Glauber dynamics of the Blume–Capel model on the star lattice 3.12.12

Every site of the star lattice 3.12.12 (each site has 2 triangle bonds and 1 linking bond) has a spin +, 0 or −. A configuration's weight has a factor 4/5 per triangle bond that is ++ or −− (its inverse if +−), 6 per linking bond that is ++ or −− (its inverse if +−) and 1/2 per nonzero spin. At rate 1 each site is redrawn given the rest. Bound the generator's least nonzero decay rate Δ, for all large periodic systems whose sides are multiples of 6 cells.

All bounds and ranges are rounded outwards (lower limits down, upper ones up). The percentage width comes from the printed bounds.

Dobrushin's bound. A one-site difference between two coupled copies heals at rate 1. It spreads to a neighbour no faster than its influence, the total variation by which it changes that neighbour's law. So Δ ≥ 1 − Σ influence. Throughout, outside neighbours are treated as independent, even if shared or adjacent, which only adds cases. A site's law, as one neighbour (the partner) changes, with one row for each value of its odds, up to symmetry:
other neighbours | odds +:0:− without the partner | odds if the partner is +, 0, − | influence (decimals rounded up)
triangle bond:
triangle 0, linking 0 | 1:2:1 | 16:40:25, 1:2:1, 25:40:16 | 1/9
triangle 0, linking + | 36:12:1 | 576:240:25, 36:12:1, 225:60:4 | 0.0937
triangle +, linking − | 4:60:225 | 64:1200:5625, 4:60:225, 1:12:36 | 0.0819
triangle +, linking 0 | 16:40:25 | 256:800:625, 16:40:25, 1:2:1 | 819/6724
triangle +, linking + | 576:240:25 | 9216:4800:625, 576:240:25, 36:12:1 | 0.1053
linking bond:
triangle +− | 1:2:1 | 36:12:1, 1:2:1, 1:12:36 | 5/7
triangle +0 | 16:40:25 | 576:240:25, 16:40:25, 4:60:225 | 0.7489
triangle ++ | 256:800:625 | 9216:4800:625, 256:800:625, 64:1200:5625 | 0.7739
With the largest influences rounded up, 1 − (2·0.1219 + 1·0.7739) is about −0.018, so it fails.

Pairs. Minus the generator is a sum H of projectors hₓ = 1 − (conditional average over site x), which commute unless adjacent, so H² ≥ H + Σ{h,h′} over bonds. Also {h,h′} ≥ −c(h + h′), with c the two sites' maximal correlation given the rest. The largest distinct values:
bond | their odds without each other | joint weights | c²
triangle | 16:40:25, 16:40:25 | [[256,800,625], [800,2000,1250], [625,1250,625]] | 0.0121
triangle | 16:40:25, 1:2:1 | [[256,640,400], [800,1600,800], [625,1000,400]] | 0.0122
triangle | 16:40:25, 25:40:16 | [[256,512,256], [800,1280,512], [625,800,256]] | 0.0120
triangle | 1:2:1, 1:2:1 | [[16,40,25], [40,80,40], [25,40,16]] | 1/81
linking | 256:800:625, 25:40:16 | [[230400,61440,4096], [120000,192000,76800], [15625,150000,360000]] | 0.500
linking | 16:40:25, 1:2:1 | [[576,192,16], [240,480,240], [25,300,900]] | 0.506
linking | 16:40:25, 25:40:16 | [[14400,3840,256], [6000,9600,3840], [625,6000,14400]] | 0.507
linking | 1:2:1, 1:2:1 | [[36,12,1], [12,24,12], [1,12,36]] | 25/49
So c ≤ 1/9 on triangle bonds and 5/7 on linking bonds. Then 1 − (2·1/9 + 1·5/7) gives Δ ≥ 4/63.

The coefficient of h may depend on the other sites, which h leaves alone. An exact check shows {h,h′} + ah + a′h′ ≥ 0 with these a, listed by the site's odds without its partner, for partner +, 0, −:
linking bond: 256:800:625 → 0.734, 0.666, 0.776; 625:800:256 → 0.776, 0.666, 0.734; 16:40:25 → 0.76, 0.657, 0.788; 25:40:16 → 0.788, 0.657, 0.76; 1:2:1 → 0.77, 0.663, 0.77
triangle bond: 576:240:25 → 0.074, 0.062, 0.06; 16:40:25 → 0.108, 0.112, 0.11; 36:12:1 → 0.06, 0.056, 0.051; 225:60:4 → 0.052, 0.043, 0.053; 25:40:16 → 0.11, 0.112, 0.108; 25:240:576 → 0.06, 0.062, 0.074; 4:60:225 → 0.053, 0.043, 0.052; 1:2:1 → 0.114, 0.11, 0.114; 1:12:36 → 0.051, 0.056, 0.06
Over its bonds, a site's a add up, for example, to 0.76 + 0.062 + 0.06 = 0.882 amid triangle +0, linking +; 0.657 + 0.112 + 0.114 = 0.883 amid triangle +0, linking 0; 0.77 + 0.06 + 0.052 = 0.882 amid triangle +−, linking +; 0.663 + 0.11 + 0.11 = 0.883 amid triangle +−, linking 0; 0.77 + 0.06 + 0.052 = 0.882 amid triangle +−, linking −; 0.663 + 2·0.11 = 0.883 amid triangle 00, linking 0; 0.657 + 0.112 + 0.114 = 0.883 amid triangle 0−, linking 0. The largest possible sum is 0.883, so Δ ≥ 0.117.

Clusters. A semidefinite program shares the products in H² among the bonds and the connected sets of k sites, so that each set's Σb{h,h′} + Σah is ≥ 0 for every boundary. Then Δ ≥ 1 − Σa, summed over the sets that contain a site.
k | shapes | boundary cases | Δ ≥ (each a constant) | Δ ≥ (each a depends on the neighbours) | unknowns in the latter | seconds
2 | 2 | 60 | 0.0634 | 0.119 | 42 | 0.08
3 | 2 | 205 | 0.176 | 0.205 | 133 | 3
Without the positive products of non-neighbours, k = 3 gives 0.204.

Upper bound. Δ ≤ ⟨H²⟩/⟨H⟩ for any test function. Take Σεₓuₓ, with u = 1, 0, −1 on +, 0, − and ε having phases in multiples of π/3 whose differences have mean cosine −1/2 on triangle bonds and 1 on linking bonds (averaging over the pattern's symmetric images gives every such bond that mean). With dₓ = hₓuₓ, the ratio is 1 + 2Σ_bonds Re(ε*ε′)⟨dd′⟩/Σ_sites |ε|²⟨d²⟩. Each average lies between its extremes over all boundary conditions of a surrounding patch:
patch | ⟨d²⟩ | ⟨dd′⟩ triangle | ⟨dd′⟩ linking | Δ ≤
6 sites (0.01 s) | 0.311 to 0.324 | 0.0223 to 0.0234 | −0.232 to −0.206 | 0.296
10 sites (0.03 s) | 0.315 to 0.323 | 0.0227 to 0.0233 | −0.227 to −0.224 | 0.237
12 sites (0.2 s) | 0.316 to 0.323 | 0.0227 to 0.0233 | −0.227 to −0.224 | 0.237
Per cell, the last is 1 + (−6·0.0227 − 6·0.224)/(6·0.323). So 0.205 ≤ Δ ≤ 0.237, a width of 14% of the upper bound.